Bounds on the spread of a 20a hole in HSeOH

HSeOH is a chain H–Se–O–H′ with dihedral angle τ (0° is cis), with z pointing from Se to O and H in the yz plane on the +y side. It has Se–H = 1.49 Å, Se–O = 1.83 Å, O–H′ = 0.97 Å, ∠HSeO = 97°, ∠H′OSe = 106° and τ = 91°. Ĥ is the Coulomb Hamiltonian of 10 electrons (34 more are frozen) in 8 orbitals: 18a² 19a² 20a² 21a² 22a² of Hartree–Fock (RHF) in cc-pVDZ, and the 3 virtual combinations closest to the STO-3G space. Its rounded integrals define a finite-basis problem, not the continuum one. Energies are in eV, with totals counted from E(RHF) = −2475.803 Eh. The Fock levels are 18a −18.07 (65% on O), 19a −15.69 (52% on O), 20a −14.40 (75% on O), 21a −12.32 (43% on Se), 22a −9.64 (94% on Se), 23a 6.27 (64% on Se), 24a 9.02 and 25a 15.34 (61% on H′). Percentages are uncertified weights of orbitals on atoms and, below, of vectors in excitations i → a of the RHF determinant (only the largest are listed).

ψ is the lowest of 1176 ¹A states (in C₁). An electron is suddenly removed from 20a. Bound the probability F(t) that the ion is left less than t above ψ, from k Lanczos steps on the normalized hole state. Their diagonal and off-diagonal elements a_k and b_k are fixed by its first 2k energy moments (ψ comes from an untimed, verified diagonalization). Bounds are rounded outwards. Widths are taken from the printed bounds; other table entries, intermediate steps and diagnostics use unrounded values.

The 20a spin orbital has occupation 0.9881, and its hole spreads over 2352 ²A states with mean a₁ = 14.957, against Koopmans' 14.40. The variance, b₁² = 5.843², is 33% 18a 20a → 25a, 16% 20a² → 23a and 14% 20a 21a → 23a. By Cantelli, F(7) ≤ 5.843²/(5.843² + 7.957²) ≈ 0.351 and F(31) ≥ 16.043²/(5.843² + 16.043²) ≈ 0.882.

With a₂ = 36.404 and b₂ = 11.965, the orthonormal polynomials at t = 19 are p₁ = 4.043/5.843 = 0.6919 and p₂ = (−17.404×0.6919 − 5.843)/11.965 = −1.4948. So a line at 19 can hold at most 1/(1 + 0.6919² + 1.4948²) ≈ 0.270. It does so when the Lanczos matrix is extended to 3×3 with the diagonal element 19 − 11.965×0.6919/(−1.4948) ≈ 24.5, which gives the rounded weights 0.7029 at 12.2, 0.2693 at 19 and 0.0278 at 44.7. By the Chebyshev–Markov–Stieltjes inequalities, its weight below t, without and with that line, encloses the true one: F(19) is in [0.702, 0.973]. No gap is needed.

The chain goes on with (a, b) = (49.7, 20.5), (55.2, 26.5), …, and 32 steps take 84 ms. The table bounds F(t), and its last row the most that any cell of a fine partition of the energy axis can hold:
t | k = 1 | k = 2 | k = 4 | k = 8 | k = 16 | k = 32
7 | [0, 0.351] | [0, 0.091] | [0, 0.012] | [0, 0.002] | [0, 0.001] | [0, 0.001]
11 | [0, 0.686] | [0, 0.424] | [0, 0.146] | [0, 0.074] | [0, 0.063] | [0, 0.003]
13 | [0, 0.900] | [0, 0.878] | [0, 0.869] | [0.005, 0.844] | [0.049, 0.705] | [0.080, 0.123]
15 | [0, 1] | [0.165, 0.965] | [0.564, 0.926] | [0.634, 0.915] | [0.791, 0.893] | [0.850, 0.869]
17 | [0.108, 1] | [0.521, 0.969] | [0.770, 0.933] | [0.804, 0.923] | [0.854, 0.910] | [0.864, 0.900]
19 | [0.323, 1] | [0.702, 0.973] | [0.829, 0.941] | [0.857, 0.929] | [0.883, 0.916] | [0.901, 0.912]
23 | [0.654, 1] | [0.836, 0.980] | [0.869, 0.962] | [0.892, 0.945] | [0.904, 0.927] | [0.911, 0.918]
31 | [0.882, 1] | [0.908, 0.996] | [0.916, 0.992] | [0.928, 0.984] | [0.949, 0.973] | [0.959, 0.969]
any one line | ≤ 1 | ≤ 0.96 | ≤ 0.91 | ≤ 0.85 | ≤ 0.79 | ≤ 0.78

Diagonalization (uncertified) finds the main lines 0.081 at 11.20 (76% 21a hole), 0.77 at 13.24 (76% 20a hole), 0.016 at 14.52 (76% 19a hole) and 0.032 at 17.13 (78% 18a hole). The widest interval left, at t = 13, is 0.24 eV from the line at 13.24. By k = 32, at least 22% of the 20a hole is provably outside its strongest line.

For each hole, the same bounds on F at a window's two ends bound the weight in it:
hole | occupation | a₁ | b₁ | k | heaviest Ritz line | window | weight in it
18a | 0.991 | 18.70 | 5.48 | 32 | 0.798 at 17.13 | 15 to 19 | [0.790, 0.862]
19a | 0.992 | 16.05 | 5.34 | 32 | 0.789 at 14.53 | 13 to 17 | [0.792, 0.822]
20a | 0.988 | 14.96 | 5.84 | 32 | 0.767 at 13.24 | 11 to 15 | [0.847, 0.868]
21a | 0.988 | 12.69 | 4.84 | 32 | 0.771 at 11.20 | 9 to 13 | [0.771, 0.780]
22a | 0.998 | 9.66 | 2.99 | 32 | 0.972 at 9.19 | 7 to 11 | [0.971, 0.972]